Magnetization steps of spins 1/2 on a trivalent cage of 6 quadrilaterals and 3 hexagons

All 14 sites have spin s = 1/2. H = Σ J Sᵢ·Sⱼ over 21 bonds:
J = 1 on the path 1–2–…–14, 1–8, 1–10, 2–7, 3–12, 4–13, 5–14, 6–9, 11–14
Bound the lowest energy E(S) of each total spin. With M the total Sᶻ, which M are provably the ground state's in H − hM?

Bounds on E(S) are rounded outwards (lower ones down, upper ones up). Gaps, steps and percentages come from the printed numbers.

The polarized state has E(7) = 21×0.25 = 5.25. A magnon Σ uᵢS⁻ᵢ lowers this by ε if εuᵢ = Σⱼ J sⱼ(uᵢ − uⱼ). Here Σⱼ J sⱼ is 1.5 on every site, which leads to ε(ε − 3)(ε² − 2ε + 1/2)(ε² − (5/2)ε + 5/4)²(ε² − (7/2)ε + 11/4)²(ε² − 4ε + 7/2) = 0. The largest ε is 3. Magnons are bosons whose hard cores and SᶻSᶻ repulsion (J > 0) only raise the energy, so E(7 − k) ≥ 5.25 − 3k, and ε is the saturation field. A mode with this ε has u = 1 on {1,3,5,7,9,11,13} and −1 on {2,4,6,8,10,12,14}.

For S = 2, split H − 1.5M into solvable pieces and their symmetry images, whose minima add up to a lower bound. S(A) sums the spins on the sites A, and a ⊗ b → c gives the sizes of two spins and of their sum. M′ is a piece's own M:
  0.25 S₁·S₂ − 0.25M′ is least at 1/2 ⊗ 1/2 → 0: 0.25×(−0.75) − 0.25×0 = −0.1875 [12 images]
  0.5 S₂·S₃ − 0.5M′ is least at 1/2 ⊗ 1/2 → 0: 0.5×(−0.75) − 0.5×0 = −0.375; likewise S₅·S₆ and S₁₀·S₁₁
  0.25 S₂·S(1,3,7) is least at 1/2 ⊗ 3/2 → 1: 0.25×(−1.25) = −0.3125 [6 images]
  0.5 S(1,7)·S(2,8) − 0.5M′ is least at 1 ⊗ 1 → 0: 0.5×(−2) − 0.5×0 = −1 [6 images]
Bonds in several pieces get their full J: 0.5 + 2×0.25 = 1 on 1–2, 2–3; 2×0.5 = 1 on 1–8 (and bonds equivalent by symmetry). The pieces' fields total 2×0.5 + 2×0.25 = 1.5 on 1…7, 9, 10, 11, 12, 14; 3×0.5 = 1.5 on 8, 13. The sum is −12×0.1875 − 3×0.375 − 6×0.3125 − 6×1 = −11.25, so at M = S, E(S) ≥ −11.25 + 1.5S.

A moment bound minimizes ⟨H⟩ requiring only ⟨O†O⟩ ≥ 0 for spin polynomials O of a given degree (at degree 3, scalars and vectors on connected sites), and that S² acts as S(S+1) in the moments used. From degree 2 it also uses two facts about a sector's lowest state: ⟨[H, Sᵢ·Sⱼ×Sₖ]⟩ = 0, and ⟨[O, [H, O]]⟩ ≥ 0 for O = Σ c Sᵢ·Sⱼ. At S = 2 the sizes are 15 (<0.1 s), 317 (0.5 s) and 949 (2 s) moments. Certified bounds on E(S), with the pieces retuned for each S:
S | multiplets | magnons ≥ | pieces ≥ | degree 1 ≥ | degree 2 ≥ | degree 3 ≥ | trial ≤
6 | 13 | 2.250 | 2.250 | −6.751 | 2.249 | 2.249 | 2.250
5 | 77 | −0.750 | −0.750 | −9.322 | −0.624 | −0.568 | −0.543
4 | 273 | −3.750 | −3.750 | −11.465 | −3.137 | −3.026 | −2.961
3 | 637 | −6.750 | −6.750 | −13.179 | −5.170 | −5.068 | −4.987
2 | 1001 | −9.750 | −8.250 | −14.465 | −6.687 | −6.612 | −6.501
1 | 1001 | −12.750 | −8.750 | −15.322 | −7.683 | −7.631 | −7.571
0 | 429 | −15.750 | −8.750 | −15.751 | −8.142 | −8.102 | −8.092

Relative to the spectrum's width, about 5.25 + 8.092 = 13.342, the worst gaps to the trial energies are 57% for magnons (at S = 0), 13% for pieces (at S = 3), 67% for degree 1 (at S = 6), 1.4% for degree 2 (at S = 2) and 0.83% for degree 3 (at S = 2).

M = S is lowest wherever its trial energy − hS is below the lower bound − hS′ of every other spin S′. That proves these steps below saturation:
  M = 0 between h = 0 and −7.631 + 8.092 = 0.461
  M = 1 between h = −7.571 + 8.102 = 0.531 and −6.612 + 7.571 = 0.959
  M = 2 between h = −6.501 + 7.631 = 1.13 and −5.068 + 6.501 = 1.433
  M = 3 between h = −4.987 + 6.612 = 1.625 and −3.026 + 4.987 = 1.961
  M = 4 between h = −2.961 + 5.068 = 2.107 and −0.568 + 2.961 = 2.393
  M = 5 between h = −0.543 + 3.026 = 2.483 and 2.25 + 0.543 = 2.793
  M = 6 between h = 2.25 + 0.568 = 2.818 and 5.25 − 2.25 = 3
The widest of these, at M = 0, spans 15% of the saturation field. The graph is bipartite, so Lieb–Mattis gives S = 0 at h = 0 without any numerics.